Raising a lower bound a few operators at a time: the out-of-plane π electrons of the molecule BSC=C=C with its B–S bond stretched to 3.05 Å

The molecule C₃H₅BS (SMILES BSC=C=C, with its heavy atoms numbered from the left), with its B–S bond stretched from 1.75 to 3.05 Å. Bond lengths in Å: C3–C4 1.29. We keep 4 electrons in 4 delocalized RHF/6-31G* orbitals, named by their main parts, and freeze the other 40. Filled in the mean field: 1 = p(S) + p(C3) + p(C4), 2 = p(S) − p(C3) − p(C4). Empty: 3 = p(B), 4 = p(C3) − p(C4).

Let a_p and b_p remove an up and a down electron from orbital p, and E_pq = a_p†a_q + b_p†b_q. Then H = Σ h_pq E_pq + ½ Σ (pq|rs) (E_pq E_rs − δ_qr E_ps) is defined by these rounded integrals, with h_pq = h_qp and (pq|rs) = (qp|rs) = (rs|pq). Any others are set to zero. That can drop small repulsion integrals. With that and the rounding, this H is only a model of the active space. Energies are in millihartree.
h11 = −1346, h22 = −1189, h33 = −544, h44 = −932, h12 = 6, h13 = 16, h14 = −70, h23 = 34, h24 = 26, h34 = 12
(11|11) = 374, (11|22) = 323, (11|33) = 142, (11|44) = 398, (22|22) = 349, (22|33) = 156, (22|44) = 307, (33|33) = 478, (33|44) = 132, (44|44) = 501
(12|12) = 104, (14|14) = 91, (23|23) = 3, (24|24) = 57
(11|12) = −40, (11|13) = −5, (11|14) = 34, (11|23) = −12, (11|24) = −5, (11|34) = −5, (22|12) = 34, (22|13) = −8, (22|14) = −4, (22|23) = −15, (22|24) = −16, (33|12) = 16, (33|13) = 7, (33|14) = −4, (33|23) = 19, (33|24) = −4, (33|34) = 8, (44|12) = −110, (44|14) = 17, (44|23) = −10, (44|24) = 38, (44|34) = −10
(12|13) = −6, (12|23) = −4, (12|24) = −43, (12|34) = 6, (13|14) = −3, (13|24) = 4, (14|24) = −57, (24|34) = −3

E₀ is the lowest energy of this finite-basis H for N↑ = 2 up and N↓ = 2 down electrons. Write u_p = a_p†a_p and d_p = b_p†b_p for the occupations. ⟨H⟩ is linear in the moments, the expectation values of normal-ordered products, which make up the reduced density matrices (RDMs). As H is real, we can take the state to be real, so that a product and its adjoint have the same moment. We also average every state over exchanging up and down, so that ⟨d1⟩ = ⟨u1⟩ and so on. Minimizing ⟨H⟩ over all values of the moments that meet a chosen set of necessary conditions is a semidefinite program, and gives a lower bound (the variational 2-RDM method, or bootstrap).

The N-representability conditions that we impose are:
- Sum rules: ⟨(N↑ − 2)X⟩ = ⟨(N↓ − 2)X⟩ = 0, where X is 1, a_p†a_q or b_p†b_q.
- Products of occupations have the moments of some probability distribution over determinants. Any other moment has the box bounds ±0.5.
- The square O†O has ⟨O†O⟩ ≥ 0 for every real combination O of the operators in a chosen basis, so that their moment matrix ⟨A†B⟩ is positive semidefinite. It has a block for each way of changing N↑ and N↓, up to exchanging them: a†a (with b†b and 1), a†b, aa, ba, a†a†, a†b†, a and a†. Complete blocks give the P (pair), Q (hole pair) and G (particle–hole) conditions.

This H is small enough to diagonalize, so we do that first. To make a trial state, we take the main kets of the exact lowest state, and optimize and round their amplitudes. This trial state, which we don't normalize, gives an upper bound. In its kets, pq creates the singlet pair a_p†b_q† + a_q†b_p†, and pp creates a_p†b_p†.
ψ = 500|11 22⟩ − 51|22 44⟩ − 39|12 44⟩ − 38|11 44⟩ − 3|13 24⟩ − 2|11 33⟩ + 2|13 22⟩ + 2|22 34⟩
Its energy is U ≈ −3285.683, and its correlation energy, counted from its first ket, is 23. The orbitals hold 1.97, 1.98, 0.00 and 0.06 electrons, each rounded separately. By the gap we mean U minus the lower bound, and by a gain or loss a rise or fall of the lower bound. We also solve with complete blocks beforehand, and use that bound and E₀ to judge our progress and decide when to stop.

We start with the operators that come nearest to annihilating ψ, those whose ⟨A†A⟩ in ψ is under 0.1 times its average over all states with this number and spin:
Block a†a: all but the constant, u1, u2, a3†a1, a3†a2, a4†a1, a4†a2, d1, d2, b3†b1, b3†b2, b4†b1 and b4†b2
Block a†b: all but a3†b1, a3†b2, a3†b4, a4†b1 and a4†b2
Block aa: all but a2a1
Block ba: all but b1a1, b2a1, b1a2, b2a2 and b4a4
Block a†a†: all but a3†a4†
Block a†b†: all but a3†b3†, a3†b4†, a4†b3† and a4†b4†
Block a: a3, a4
Block a†: a1†, a2†
The bound is then −3556.0.

At each step we look for single operators or small groups that would rule out the current minimizer, and shortlist them, mainly by cheap estimates that use ψ. We try each candidate by solving again, and keep the one that raises the bound most per operator. Those that we show or work through are picked afterwards: the winner, and a sample that favours large gains and violations. Choices are made before rounding, and ties or very near ties are broken arbitrarily. Gains, losses and computed bounds follow from the rounded gaps, so a very small gain or loss shows as zero. Moments, matrix entries, weights and other diagnostics are each rounded from unrounded values, so they can disagree in the last digits, or show as zero when small. Numbers are computed in floating point unless they are called proved. Proved bounds are rounded outwards, and the windows between them come from the printed numbers, as do percentages. By the minimizer we mean the optimal moments, taken near their analytic centre if they aren't unique.

The dual solution is a certificate: it writes ⟨H⟩ as the bound plus nonnegative terms, such as weighted squares. A term's slack is its value in ψ, so the slacks add up to the gap and show where the bound, or ψ, falls short. In a tight certificate, an operator's square can therefore have a large weight only if the operator nearly annihilates ψ. A certificate's split into squares isn't unique, so squares that we quote in different places can come from different splits.

Step 1. The gap is 270.3. We try 36 candidates, and show 10.
Slack in each block or other part of the certificate, leaving out any that rounds to zero: box bounds 249, determinants 8, a†a 5, a†b 1, aa 1, ba 1, a†a† 1, a†b† 4.
Terms with most slack, taking at most one from each block: 228(0.5 − ⟨a1†b2†b4a4⟩) has 97; 182(0.5 + ⟨a1†b1†b4a4⟩) has 73; 114(0.5 + ⟨a2†b2†b4a4⟩) has 49.
(a) The minimizer has ⟨d1a1†a3⟩ = 0.5 (0.00 in ψ; coefficient −20 in ⟨H⟩, counting every term with this moment), ⟨d1a1†a4⟩ = 0.5 (0.00 in ψ; coefficient 136 in ⟨H⟩), ⟨a1†b1†b4a3⟩ = 0.5 (0.00 in ψ; coefficient −12 in ⟨H⟩), ⟨u1⟩ = 1, ⟨u3⟩ = 0, ⟨u1d1⟩ = 1, ⟨u1d3⟩ = 0, ⟨u1d4⟩ = 0 and ⟨a1†a3⟩ = 0.5. For O = a1†b1 + a1†b3 + 0.7 a4†b1,
⟨O†O⟩ = [⟨u1⟩ − ⟨u1d1⟩] + [⟨u3⟩ − ⟨u1d3⟩] + 0.49[⟨u1⟩ − ⟨u1d4⟩] + 2[⟨a1†a3⟩ − ⟨d1a1†a3⟩] − 1.4⟨d1a1†a4⟩ − 1.4⟨a1†b1†b4a3⟩ = 0.00 + 0.00 + 0.49 + 0.00 − 0.70 − 0.70 = −0.91, against 0.48 in ψ.
Adding a4†b1 would constrain ⟨a1†b2†b4a4⟩, ⟨a1†b1†b4a4⟩, ⟨a1†b2†b4a3⟩, ⟨a1†b1†b4a3⟩ and 3 more, whose box-bound terms have slack 97 + 73 + 8 + 6 + 1 = 185. It gains 194.2.
(b) The minimizer has ⟨u3d3⟩ = 0 and ⟨d3a1†a3⟩ = 0. For O = a1†b3† + 0.4 a3†b3†,
⟨O†O⟩ = [1 − ⟨u1⟩ − ⟨u3⟩ + ⟨u1d3⟩] + 0.16[1 − 2⟨u3⟩ + ⟨u3d3⟩] + 0.8[⟨d3a1†a3⟩ − ⟨a1†a3⟩] = 0.00 + 0.16 − 0.40 = −0.24, against 0.17 in ψ.
Adding a3†b3† would constrain ⟨a2†b2†b3a3⟩, ⟨a2†a3⟩ and ⟨a1†a3⟩, whose box-bound terms have slack 3 + 1 + 0 = 4. It gains 7.0. The new minimizer satisfies this square mainly by moving ⟨a1†a3⟩ from 0.5 to 0.00.
(c) The minimizer has ⟨a1†b2†b4a4⟩ = 0.5 (0.08 in ψ; coefficient −228 in ⟨H⟩) and ⟨a1†b1†b4a4⟩ = −0.5 (−0.10 in ψ; coefficient 182 in ⟨H⟩). For A = a1†b1†, B = a1†b2† and C = a4†b4†,
⟨A†A⟩ = 1 − 2⟨u1⟩ + ⟨u1d1⟩ = 0
⟨A†B⟩ = −⟨a1†a2⟩ + ⟨d1a1†a2⟩ = 0, ⟨B†B⟩ = 1 − ⟨u1⟩ − ⟨u2⟩ + ⟨u1d2⟩ = 0
⟨A†C⟩ = ⟨a1†b1†b4a4⟩ = −0.5, ⟨B†C⟩ = ⟨a1†b2†b4a4⟩ = 0.5, ⟨C†C⟩ = 1 − 2⟨u4⟩ + ⟨u4d4⟩ = 1
So O = A − B + 0.7C has ⟨O†O⟩ = −0.91, against 0.26 in ψ.
Adding a4†b4† would constrain ⟨a1†b2†b4a4⟩, ⟨a1†b1†b4a4⟩, ⟨a2†b2†b4a4⟩ and ⟨a1†a4⟩, whose box-bound terms have slack 97 + 73 + 49 + 1 = 220. It gains 237.1.
Gains from other candidates: u2 → 6.0; a3†a2 → 14.9; a4†a2 → 169.3; b4†b1 → 192.7; a3†b1 → 9.9; a2a1 → 13.9; a1 → 4.0.
We keep a4†b4†, which puts a pair into p(C3) − p(C4).

Step 2. The gap is 33.2. We try 34 candidates.
Terms with most slack: 16(0.5 + ⟨a1†a2†a4a3⟩) has 8; 16(0.5 + ⟨a1†b2†b4a3⟩) has 8.
As a check, we then solve for each operator not yet in block a†a, with these gains: the constant → 3.5; u1 → 3.5; u2 → 3.5; a3†a1 → 23.0; a3†a2 → 14.4; a4†a1 → 15.0; a4†a2 → 16.8; d1 → 3.5; d2 → 3.5; b3†b1 → 23.0; b3†b2 → 14.4; b4†b1 → 15.0; b4†b2 → 16.8.
And for each not yet in block a†b: a3†b1 → 8.7; a3†b2 → 12.9; a3†b4 → 0.0; a4†b1 → 13.9; a4†b2 → 2.2.
And for each not yet in block aa: a2a1 → 11.3.
And for each not yet in block ba: b1a1 → 6.5; b2a1 → 9.8; b1a2 → 9.8; b2a2 → 4.9; b4a4 → 0.1.
And for each not yet in block a†a†: a3†a4† → 11.3.
And for each not yet in block a†b†: a3†b3† → 6.5; a3†b4† → 17.3; a4†b3† → 17.3.
And for each not yet in block a: a1 → 1.5; a2 → 1.5.
And for each not yet in block a†: a3† → 2.9; a4† → 0.0.
The best of these is also the best of our candidates. We keep a3†a1.

Step 3. The gap is 10.19. We try 27 candidates.
Terms with most slack: the square of b2†b4 + a2†a4 + 0.89 a1†a4 + 0.67 d4 + … with weight 42 has 3.3; 6.0(0.5 + ⟨a2†b2†b3a3⟩) has 3.0.
The off-diagonal moments that lower the minimizer's energy most, relative to ψ, are ⟨a2†b2†b4a4⟩ = −0.12 (−0.07 in ψ; coefficient 114 in ⟨H⟩), ⟨a1†b2†b4a4⟩ = 0.089 (0.076 in ψ; coefficient −228 in ⟨H⟩), ⟨a2†b2†b3a3⟩ = −0.5 (0.00 in ψ; coefficient 6 in ⟨H⟩) and ⟨a1†b1†b4a4⟩ = −0.109 (−0.099 in ψ; coefficient 182 in ⟨H⟩).
As a check, we then solve for each operator not yet in block a†a, with these gains: the constant → 0.01; u1 → 0.01; u2 → 0.01; a3†a2 → 2.63; a4†a1 → 1.56; a4†a2 → 1.98; d1 → 0.01; d2 → 0.01; b3†b1 → 0.14; b3†b2 → 2.55; b4†b1 → 0.68; b4†b2 → 0.84.
And for each not yet in block a†b: a3†b1 → 0.04; a3†b2 → 2.55; a3†b4 → 0.03; a4†b1 → 0.61; a4†b2 → 0.26.
And for each not yet in block aa: a2a1 → 0.04.
And for each not yet in block ba: b1a1 → 0.05; b2a1 → 0.04; b1a2 → 0.04; b2a2 → 2.93; b4a4 → 0.01.
And for each not yet in block a†a†: a3†a4† → 0.04.
And for each not yet in block a†b†: a3†b3† → 3.07; a3†b4† → 2.31; a4†b3† → 2.31.
The best of these is also the best of our candidates. We keep a3†b3†, which puts a pair into p(B).

In tables, O combines the new operators, and perhaps some already in the basis, so that its square has a negative average at the minimizer.

Step 4. The gap is 7.12. We try 32 candidates, and show 10.
Slack by part: determinants 1.5, a†a 4.1, a†b 0.1, ba 0.2, a†b† 1.2.
Off the diagonal, the energy is lowered most by ⟨a2†b2†b4a4⟩ = −0.12 (−0.07 in ψ; coefficient 114 in ⟨H⟩), ⟨a1†b2†b4a4⟩ = 0.089 (0.076 in ψ; coefficient −228 in ⟨H⟩) and ⟨a1†b1†b4a4⟩ = −0.109 (−0.099 in ψ; coefficient 182 in ⟨H⟩).
The minimizer has ⟨a1†b1†b4a3⟩ = 0.10 (0.00 in ψ; coefficient −12 in ⟨H⟩) and ⟨a1†b2†b4a3⟩ = −0.11 (−0.01 in ψ; coefficient 16 in ⟨H⟩). For A = b1†b4, B = b2†b4, C = a3†a1 and D = a4†a1,
⟨A†A⟩ = ⟨u4⟩ − ⟨u1u4⟩ = 0.011
⟨A†B⟩ = −⟨u4a1†a2⟩ = −0.011, ⟨B†B⟩ = ⟨u4⟩ − ⟨u2u4⟩ = 0.013
⟨A†C⟩ = ⟨a1†b1†b4a3⟩ = 0.097, ⟨B†C⟩ = ⟨a1†b2†b4a3⟩ = −0.110, ⟨C†C⟩ = ⟨u1⟩ − ⟨u1u3⟩ = 0.97
⟨A†D⟩ = ⟨a1†b1†b4a4⟩ = −0.109, ⟨B†D⟩ = ⟨a1†b2†b4a4⟩ = 0.089, ⟨C†D⟩ = −⟨u1a3†a4⟩ = 0.00, ⟨D†D⟩ = ⟨u1⟩ − ⟨u1u4⟩ = 0.97
So O = A − 0.8B − 0.2C + 0.2D has ⟨O†O⟩ = −0.032, against 0.056 in ψ.
Adding a4†a1 gains 1.44.
Other candidates:
add | O | ⟨O†O⟩ | in ψ | gain
a4†a1, a4†a2 | b1†b3 + b2†b4 − 0.2 a4†a1 + 0.2 a4†a2 | −0.063 | 0.027 | 6.52
a4†a2 | b2†b4 − 0.7 b1†b4 + 0.2 a3†a1 + 0.2 a4†a2 | −0.032 | 0.063 | 1.85
b3†b1, b4†b1, b4†b2 | a2†a4 − 0.9 a1†a4 + 0.2 b3†b1 − 0.2 b4†b1 + 0.2 b4†b2 | −0.076 | 0.040 | 6.60
b4†b1, b4†b2 | a1†a3 + a2†a4 − 0.2 b4†b1 + 0.2 b4†b2 | −0.063 | 0.027 | 6.33
a3†b2 | a1†b4 + 0.6 a2†b4 − 0.1 a3†b2 | −0.010 | 0.013 | 0.05
a4†b1 | a1†b4 + a2†b3 − 0.2 a4†b1 | −0.020 | 0.014 | 0.56
b1a1, b2a1, b4a4 | b4a4 + 0.1 b1a1 − 0.1 b2a1 | −0.018 | 0.012 | 2.25
a3†b4† | a1†b2† + 0.1 a3†b4† − 0.1 a4†b4† | −0.012 | 0.0091 | 2.19
a4†b3† | a2†b1† + 0.1 a4†b3† − 0.1 a4†b4† | −0.012 | 0.0091 | 2.19
We keep a4†a1 and a4†a2. To see why b1†b4 and a4†a2 go together, note that b1†b4|12 44⟩ = −a4†a2|11 22⟩. These kets have amplitudes −39 and 500 in ψ, so they cancel in b1†b4 − 0.078 a4†a2. Its square averages to 0.010 in ψ, against 0.016 for b1†b4 alone. The new certificate has a4†a2 in the square of b1†b4 − 0.92 b2†b4 + 0.18 a4†a1 − 0.15 a4†a2 + …, with weight 284, and its cross terms with a4†a2 supply 79 of the coefficient 114 of ⟨a2†b2†b4a4⟩ in ⟨H⟩.

Step 5. The gap is 0.600. We try 30 candidates, and show 9.
The minimizer has ⟨u1d2⟩ = 0.974 (0.978 in ψ). For A = a2†b1†, B = a4†b4† and C = a4†b3†,
⟨A†A⟩ = 1 − ⟨u1⟩ − ⟨u2⟩ + ⟨u1d2⟩ = 0.00468
⟨A†B⟩ = ⟨a1†b2†b4a4⟩ = 0.0670, ⟨B†B⟩ = 1 − 2⟨u4⟩ + ⟨u4d4⟩ = 0.97
⟨A†C⟩ = ⟨a1†b2†b4a3⟩ = −0.022, ⟨B†C⟩ = −⟨a3†a4⟩ + ⟨d4a3†a4⟩ = 0.00, ⟨C†C⟩ = 1 − ⟨u3⟩ − ⟨u4⟩ + ⟨u3d4⟩ = 0.97
So O = A − 0.07B + 0.02C has ⟨O†O⟩ = −0.00044, against 0.00025 in ψ.
Adding a4†b3† gains 0.092.
Other candidates:
add | O | ⟨O†O⟩ | in ψ | gain
u1, u2 | a1†a2 − 0.6 u1 + 0.6 u2 + 0.4 u3 − 0.4 d4 − 0.3 b2†b1 | −0.0014 | 0.00036 | 0.176
b4†b1, b4†b2 | a1†a4 + b1†b4 + 0.1 a4†a1 + 0.1 b4†b1 − 0.07 a4†a2 − 0.07 b4†b2 | −0.00091 | 0.00024 | 0.187
a3†b1 | a1†b1 − 0.6 a1†b2 − 0.4 a4†b4 + 0.3 a1†b3 + 0.01 a3†b1 | −0.000070 | 0.00041 | 0.006
a3†b4 | a1†b1 − 0.5 a1†b2 + 0.2 a2†b1 − 0.2 a4†b4 − 0.07 a3†b4 | −0.000059 | 0.00027 | 0.007
a4†b1 | a1†b4 + 0.8 a2†b4 + 0.5 a2†b3 − 0.07 a4†b1 | −0.0013 | 0.0011 | 0.086
a4†b1, a4†b2 | a2†b4 − 0.1 a4†b2 + 0.07 a4†b1 | −0.0011 | 0.00062 | 0.154
a4†b2 | a2†b4 + 0.6 a1†b4 − 0.05 a4†b2 | −0.0010 | 0.00071 | 0.095
b2a2 | b3a3 + 0.02 b2a2 | −0.00042 | 0.00025 | 0.064
We keep a4†b2.

Step 6. The gap is 0.505. We try 28 candidates, and show 7.
Slack by part: a†a 0.20, a†b 0.09, aa 0.02, ba 0.03, a†a† 0.03, a†b† 0.14.
Terms with most slack: the square of b2†b4 − 0.71 b1†b4 − 0.37 a2†a1 − 0.27 a1†a2 + … with weight 181 has 0.11; the square of a2†b2† − 0.39 a1†b4† − 0.39 a4†b1† + 0.12 a1†b1† + … with weight 124 has 0.08; the square of a4†b3 − 0.65 a1†b1 − 0.54 a2†b4 − 0.37 a1†b4 + … with weight 123 has 0.05.
The minimizer has ⟨a2†b2†b3a3⟩ = −0.029 (−0.004 in ψ; coefficient 6 in ⟨H⟩), ⟨u2d2⟩ = 0.98 and ⟨u3d3⟩ = 0. For O = b3a3 + 0.03 b2a2,
⟨O†O⟩ = ⟨u3d3⟩ + 0.0009⟨u2d2⟩ + 0.06⟨a2†b2†b3a3⟩ = 0.00000 + 0.00088 − 0.00174 = −0.00086, against 0.00067 in ψ.
Adding b2a2 gains 0.118.
Other candidates:
add | O | ⟨O†O⟩ | in ψ | gain
b3†b2 | b1†b4 − 0.5 a2†a3 + 0.12 a4†a1 − 0.07 a4†a2 − 0.03 b3†b2 | −0.00044 | 0.00079 | 0.069
b4†b1 | a1†a3 + b1†b3 + 0.6 a1†a4 + 0.6 b1†b4 + 0.07 a4†a1 + 0.07 b4†b1 | −0.00033 | 0.0028 | 0.018
b4†b1, b4†b2 | a1†a4 + b1†b4 + 0.1 a4†a1 + 0.1 b4†b1 − 0.07 a4†a2 − 0.07 b4†b2 | −0.00057 | 0.00024 | 0.124
a4†b1 | a1†b4 + 0.8 a2†b3 − 0.13 a4†b1 + 0.08 a4†b2 | −0.0022 | 0.00063 | 0.059
a3†b4† | a1†b2† − 0.07 a4†b4† + 0.02 a3†b4† | −0.00051 | 0.00025 | 0.115
a4†b3† | a2†b1† − 0.07 a4†b4† + 0.02 a4†b3† | −0.00051 | 0.00025 | 0.115
We keep b2a2.

Step 7. The gap is 0.387. We try 27 candidates, and show 8.
(a) The minimizer has ⟨a1†b2†b4a3⟩ = −0.021 (−0.006 in ψ; coefficient 16 in ⟨H⟩). For A = a1†b2†, B = a4†b4† and C = a3†b4†,
⟨A†A⟩ = 1 − ⟨u1⟩ − ⟨u2⟩ + ⟨u1d2⟩ = 0.00548
⟨A†B⟩ = ⟨a1†b2†b4a4⟩ = 0.0720, ⟨B†B⟩ = 1 − 2⟨u4⟩ + ⟨u4d4⟩ = 0.971
⟨A†C⟩ = ⟨a1†b2†b4a3⟩ = −0.0213, ⟨B†C⟩ = −⟨a3†a4⟩ + ⟨d4a3†a4⟩ = 0.00, ⟨C†C⟩ = 1 − ⟨u3⟩ − ⟨u4⟩ + ⟨u3d4⟩ = 0.97
So O = A − 0.07B + 0.02C has ⟨O†O⟩ = −0.00031, against 0.00025 in ψ.
Adding a3†b4† gains 0.081.
(b) The minimizer has ⟨a1†b2†b4a3⟩ = −0.021 (−0.006 in ψ; coefficient 16 in ⟨H⟩) and ⟨a2†b2†b4a3⟩ = 0.009 (0.000 in ψ; coefficient 0 in ⟨H⟩). For A = a1†b4, B = a2†b3, C = a4†b1 and D = a4†b2,
⟨A†A⟩ = ⟨u4⟩ − ⟨u1d4⟩ = 0.0161
⟨A†B⟩ = −⟨a1†b3†b4a2⟩ = 0.00154, ⟨B†B⟩ = ⟨u3⟩ − ⟨u2d3⟩ = 0.0007
⟨A†C⟩ = −⟨a1†b1†b4a4⟩ = 0.1031, ⟨B†C⟩ = −⟨a1†b2†b4a3⟩ = 0.0213, ⟨C†C⟩ = ⟨u1⟩ − ⟨u1d4⟩ = 0.97
⟨A†D⟩ = −⟨a1†b2†b4a4⟩ = −0.0720, ⟨B†D⟩ = −⟨a2†b2†b4a3⟩ = −0.0088, ⟨C†D⟩ = ⟨a1†a2⟩ − ⟨d4a1†a2⟩ = 0.000, ⟨D†D⟩ = ⟨u2⟩ − ⟨u2d4⟩ = 0.97
So O = A + 0.9B − 0.13C + 0.1D has ⟨O†O⟩ = −0.0022, against 0.0011 in ψ.
Adding a4†b1 gains 0.073.
Gains from other candidates: b3†b1 → 0.069; b3†b1, b4†b1 and b4†b2 → 0.174; b3†b1 and b4†b2 → 0.102; b3†b2 → 0.046; b4†b2 → 0.035; a4†b3† → 0.081.
We keep a3†b4†, which puts a pair into p(B) and p(C3) − p(C4).

With 8 operators added, the bound is −3285.989 and the gap is 0.306. We stop here, because little is left to gain in this way.

Gains from completing one block: a†a → 0.206; a†b → 0.092; aa → 0.003; ba → 0.133; a†a† → 0.003; a†b† → 0.009.
Completing every block, which gives all of P, Q and G, would leave a gap of 0.053. Adding the T1 and T2 conditions as well, ⟨O†O + OO†⟩ ≥ 0 for every cubic O, would leave 0.023.

The sum-of-squares certificate for the conditions that we chose, rounded to rational numbers and verified in exact arithmetic, proves E₀ ≥ −3285.989. These are some of its main squares:
weight | operator | slack
295 | a1†b1† − 0.53 a1†b2† + 0.43 a2†b2† + 0.19 a4†b4† + … | 0.019
230 | b2†b4 − 0.78 b1†b4 − 0.2 b2†b1 − 0.16 a4†a1 + … | 0.042
171 | a2†b4 + 0.68 a1†b4 + 0.23 a1†b2 − 0.17 a1†b1 + … | 0.026
135 | a2†a3† + 0.85 a1†a3† + … | 0.023
135 | a4a1 − 0.85 a4a2 + … | 0.023
58 | b1†b4 − 0.68 a2†a1 − 0.5 a1†a2 − 0.37 u3 + … | 0.029
Note that a1†b1†|22 44⟩ = a4†b4†|11 22⟩. These kets have amplitudes −51 and 500 in ψ, so they cancel in a1†b1† + 0.1 a4†b4†. Its square averages to 0.00004 in ψ, against 0.010 for a1†b1† alone.
Note that b2†b4|12 44⟩ = −a4†a1|11 22⟩. These kets have amplitudes −39 and 500 in ψ, so they cancel in b2†b4 − 0.078 a4†a1. Its square averages to 0.0057 in ψ, against 0.012 for b2†b4 alone.
The operator a2†b4 + 0.8 a1†b4 puts an electron into the combination of orbitals φ2 + 0.8φ1 (where φ_p is orbital p), which already holds 1.00 up electrons. So its square averages to only 0.00022 in ψ, against 0.012 for a2†b4 alone.

With the trial state, we have proved −3285.989 ≤ E₀ ≤ −3285.683, a window of 0.306, or 1.3% of ψ's correlation energy. Our earlier diagonalization gave E₀ ≈ −3285.706, so the lower bound is off by 0.283 and the upper by 0.023.